Delsarte–Yudin bounds for 61 axes on ℝP⁵ with the frame potential (1 − r²)^(7/2)

N = 61 undirected axes in ℝ⁶ act as classical particles. Two at an angle θ have the distance r = sin θ. The energy E sums (1 − r²)^(7/2) over all 1830 pairs, and E₀ is its minimum. Particles may coincide.

Bounds are rounded outwards (lower ones down, upper ones up). Gaps and the slack on the trial come from the printed bounds.

With t = cos²θ, a pair has f(t) = t^(7/2). The zonal polynomials of ℝP⁵ are P₁ = (6t − 1)/5, P₂ = (80t² − 48t + 3)/35, P₃ = (112t³ − 120t² + 30t − 1)/21, P₄ = (2304t⁴ − 3584t³ + 1680t² − 240t + 5)/165, P₅ = (5632t⁵ − 11520t⁴ + 8064t³ − 2240t² + 210t − 3)/143, … By the addition theorem, each structure factor S_k = 1 + (2/61) Σ_pairs P_k(t) is a sum of squares. For h = Σ c_k P_k,
E = 1860.5 c₀ − 30.5 h(1) + Σ_pairs (f − h) + 30.5 Σ_(k≥1) c_k S_k,
so E₀ ≥ 1860.5 c₀ − 30.5 h(1) if h ≤ f and c₁, c₂, … ≥ 0. Numerically f = 0.0235 + 0.253 P₁ + 0.443 P₂ + 0.250 P₃ + 0.0323 P₄ − 0.00320 P₅ + 0.000776 P₆ − 0.000265 P₇ + … The negative P₅ term rules out h = f.

Linear programs find h, and interval arithmetic proves h ≤ f. The dual optimum (uncertified) gives a particle w partners at each contact point t, and its first negative S_k shows the least degree worth trying next.
degree | t (w) with w ≥ 0.01 | f(t) | lower bound | next S_k ≤ −0.002 (k ≤ 14) | seconds
1 | 0.153 (60) | 0.001 | 2.5 | S₂ = −3.2 | 0.05
2 | 0 (30.1), 0.307 (29.9) | 0, 0.016 | 14.57 | S₃ = −0.23 | 0.08
3 | 0.015 (33.1), 0.323 (26.9) | 4×10⁻⁷, 0.019 | 15.707 | – | 0.06

The best of 300 descents has, numerically, 6 kinds of site (16 + 16 + 12 + 8 + 8 + 1), with t from 0 to 0.385. Its S_k start 0.0041, 0.0057, 0.077, 2.5, 0.20, 1.1, 1.0. Its verified energy gives 15.707 ≤ E₀ ≤ 16.391. Relative to the upper bound, the gap is 85% at degree 1, 11% at 2 and 4.2% at 3.

A short certificate is exactly
h = 0.02109 + 0.2224 P₁ + 0.3639 P₂ + 0.1644 P₃,
with h ≤ f proved on 13 subintervals. It has h(1) = 0.77179 against f(1) = 1, so E₀ ≥ 15.698. Its slack on the trial is 0.693. From unrounded values, the S_k supply 68.8% of that, including S₁ (4.1%), S₂ (9.2%) and S₃ (55.5%). The table shares out the rest, assigning the trial's pairs to the nearest local minimum of f − h.
t | P₁, P₂, P₃ | f | h | pairs | share of slack
0.015 | −0.182, 0.066, −0.027 | 4×10⁻⁷ | −0.00001 | 954 | 6.4%
0.323 | 0.188, −0.119, −0.003 | 0.01915 | 0.01915 | 876 | 24.8%

The same h gives E₀ ≥ 0.010545N² − 0.385895N for every N.
N | lower | upper
59 | 13.93 | 14.97
60 | 14.808 | 15.685
61 | 15.698 | 16.391
62 | 16.609 | 17.119
63 | 17.541 | 17.831